Ground-state bootstrap of three planar rotors with nematic coupling

The angles φⱼ have period 2π, and nⱼ = −i ∂/∂φⱼ has no cut-off. H = n₁² + n₂² + n₃² + V, with
  V = −4 cos φ₁ − 6 cos φ₂ − 3 cos(2φ₁ − 2φ₃) − 3 cos(2φ₂ − 2φ₃).
Bound the ground energy E₀ on both sides.

Bounds are rounded outwards (lower ones down, upper ones up). Gaps and growth factors come from the printed numbers.

The ground state is invariant under φ₃ → φ₃ + π and (φ₁, φ₂, φ₃) → (−φ₁, −φ₂, −φ₃). For an angle θ, write i[H, θ] = 2κm with [θ, m] = i, and V′ = i[m, V]. The stationarity of m sin tθ is the recursion 2κt⟨m cos tθ m⟩ = ⟨V′ sin tθ⟩ − ½κt³⟨cos tθ⟩. For instance, at t = 1:
  θ = 2φ₁ − 2φ₃: κ = 8, m = 0.25n₁ − 0.25n₃, V′ = sin φ₁ + 3 sin(2φ₁ − 2φ₃) + 1.5 sin(2φ₂ − 2φ₃)
    ⟨m cos θ m⟩ = (6 + 2⟨cos(φ₁ − 2φ₃)⟩ − 16⟨cos(2φ₁ − 2φ₃)⟩ + 3⟨cos(2φ₁ − 2φ₂)⟩ − 2⟨cos(3φ₁ − 2φ₃)⟩ − 6⟨cos(4φ₁ − 4φ₃)⟩ − 3⟨cos(2φ₁ + 2φ₂ − 4φ₃)⟩)/64
  θ = φ₁: κ = 1, m = n₁, V′ = 4 sin φ₁ + 6 sin(2φ₁ − 2φ₃)
    ⟨m cos θ m⟩ = 1 − 0.25⟨cos φ₁⟩ − ⟨cos 2φ₁⟩ + 1.5⟨cos(φ₁ − 2φ₃)⟩ − 1.5⟨cos(3φ₁ − 2φ₃)⟩
  θ = 2φ₂ − 2φ₃: κ = 8, m = 0.25n₂ − 0.25n₃, V′ = 1.5 sin φ₂ + 1.5 sin(2φ₁ − 2φ₃) + 3 sin(2φ₂ − 2φ₃)
    ⟨m cos θ m⟩ = (6 + 3⟨cos(φ₂ − 2φ₃)⟩ + 3⟨cos(2φ₁ − 2φ₂)⟩ − 16⟨cos(2φ₂ − 2φ₃)⟩ − 3⟨cos(3φ₂ − 2φ₃)⟩ − 3⟨cos(2φ₁ + 2φ₂ − 4φ₃)⟩ − 6⟨cos(4φ₂ − 4φ₃)⟩)/64

For a real periodic F, H is the local energy ε = (H exp F)/exp F plus a positive form in the operators ∂ⱼ − ∂ⱼF. Take
  F = 1.3 cos φ₁ + 1.1 cos φ₂ + 0.2 cos(2φ₁ − 2φ₃) + 0.3 cos(2φ₂ − 2φ₃)
  ∂₁F = −1.3 sin φ₁ − 0.4 sin(2φ₁ − 2φ₃)
  ∂₂F = −1.1 sin φ₂ − 0.6 sin(2φ₂ − 2φ₃)
  ∂₃F = 0.4 sin(2φ₁ − 2φ₃) + 0.6 sin(2φ₂ − 2φ₃)
  ε = −1.97 − 2.7 cos φ₁ − 4.9 cos φ₂ + 0.845 cos 2φ₁ + 0.605 cos 2φ₂ − 0.52 cos(φ₁ − 2φ₃) − 0.66 cos(φ₂ − 2φ₃) − 1.4 cos(2φ₁ − 2φ₃) − 0.24 cos(2φ₁ − 2φ₂) − 0.6 cos(2φ₂ − 2φ₃) + 0.52 cos(3φ₁ − 2φ₃) + 0.66 cos(3φ₂ − 2φ₃) + 0.16 cos(4φ₁ − 4φ₃) + 0.24 cos(2φ₁ + 2φ₂ − 4φ₃) + 0.36 cos(4φ₂ − 4φ₃)
A sum of squares proves ε ≥ −10.6, so E₀ ≥ −10.6. With more harmonics,
  F = 1.52 cos φ₁ + 1.8 cos φ₂ − 0.09 cos 2φ₁ + 0.25 cos(φ₂ − 2φ₃) + 0.22 cos(2φ₁ − 2φ₃) + 0.15 cos(2φ₂ − 2φ₃) − 0.03 cos(3φ₂ − 2φ₃)
  ε = −3.2371 − 2.2064 cos φ₁ − 4.38 cos φ₂ + 0.7952 cos 2φ₁ + 1.6725 cos 2φ₂ − 0.3708 cos 2φ₃ − 0.2736 cos 3φ₁ − 0.22 cos(2φ₁ − φ₂) − 0.6688 cos(φ₁ − 2φ₃) + 0.71 cos(φ₂ − 2φ₃) + 0.0162 cos 4φ₁ − 1.24 cos(2φ₁ − 2φ₃) − 0.132 cos(2φ₁ − 2φ₂) − 1.188 cos(2φ₂ − 2φ₃) + 0.6688 cos(3φ₁ − 2φ₃) + 0.0264 cos(2φ₁ − 3φ₂) + 0.15 cos(3φ₂ − 2φ₃) − 0.0792 cos(4φ₁ − 2φ₃) − 0.162 cos(4φ₂ − 2φ₃) + 0.15625 cos(2φ₂ − 4φ₃) + 0.22 cos(2φ₁ + φ₂ − 4φ₃) + 0.225 cos(3φ₂ − 4φ₃) + 0.1936 cos(4φ₁ − 4φ₃) + 0.132 cos(2φ₁ + 2φ₂ − 4φ₃) + 0.0375 cos(4φ₂ − 4φ₃) − 0.0264 cos(2φ₁ + 3φ₂ − 4φ₃) − 0.045 cos(5φ₂ − 4φ₃) + 0.00585 cos(6φ₂ − 4φ₃)
Now ε ≥ −9.58, so E₀ ≥ −9.58.

At level L, an operator O combines products of up to L of V's exponentials, and of up to L − 1 with one nⱼ. Every state has ⟨O†O⟩ ≥ 0, and the ground state is stationary and has ⟨O†[H, O]⟩ ≥ 0 too. The least and greatest ⟨H⟩ that they allow bound E₀, by exactly checked semidefinite duals. The gap is from the lower bound to the best trial energy, relative to the zero-point energy, E₀ − min V ≈ 7.42.

L | operators | lower, from ⟨O†O⟩ alone | lower | upper | gap | seconds
1 | 12 | −9.72 | −9.32 | none | 0.10 | 0.09
2 | 68 | −8.639 | −8.607 | −3.20 | 0.0036 | 9

Trial states give E₀ ≤ −8.14 (a product state) and E₀ ≤ −8.580 (all |nⱼ| ≤ 9). With constraints left out at level 2:

restriction | lower | distance from the best trial energy grows by
only multiples of one term's angle | −8.675 | ×3.5
⟨O†[H, O]⟩ ≥ 0 only at level 1, stationarity kept | −8.633 | ×2.0
no new operator uses 2φ₂ − 2φ₃ | −8.70 | ×4.4

The constraints bound other means too. The last two columns are uncertified.

mean of | certified at level 2, with ⟨H⟩ ≤ the trial energy | an optimum of ⟨O†O⟩ ≥ 0 at level 1 | product state
cos(2φ₁ − 2φ₃) | [0.442, 0.490] | 0.55 | 0.36
cos(2φ₂ − 2φ₃) | [0.448, 0.497] | 0.55 | 0.38
cos φ₁ | [0.848, 0.865] | 0.85 | 0.88
cos φ₂ | [0.8712, 0.8807] | 0.87 | 0.89

The harmonic approximation min V + ½Σω, with min V ≈ −16 and ω ≈ 2.50, 5.84, 8.70, gives −7.48, which is provably too high.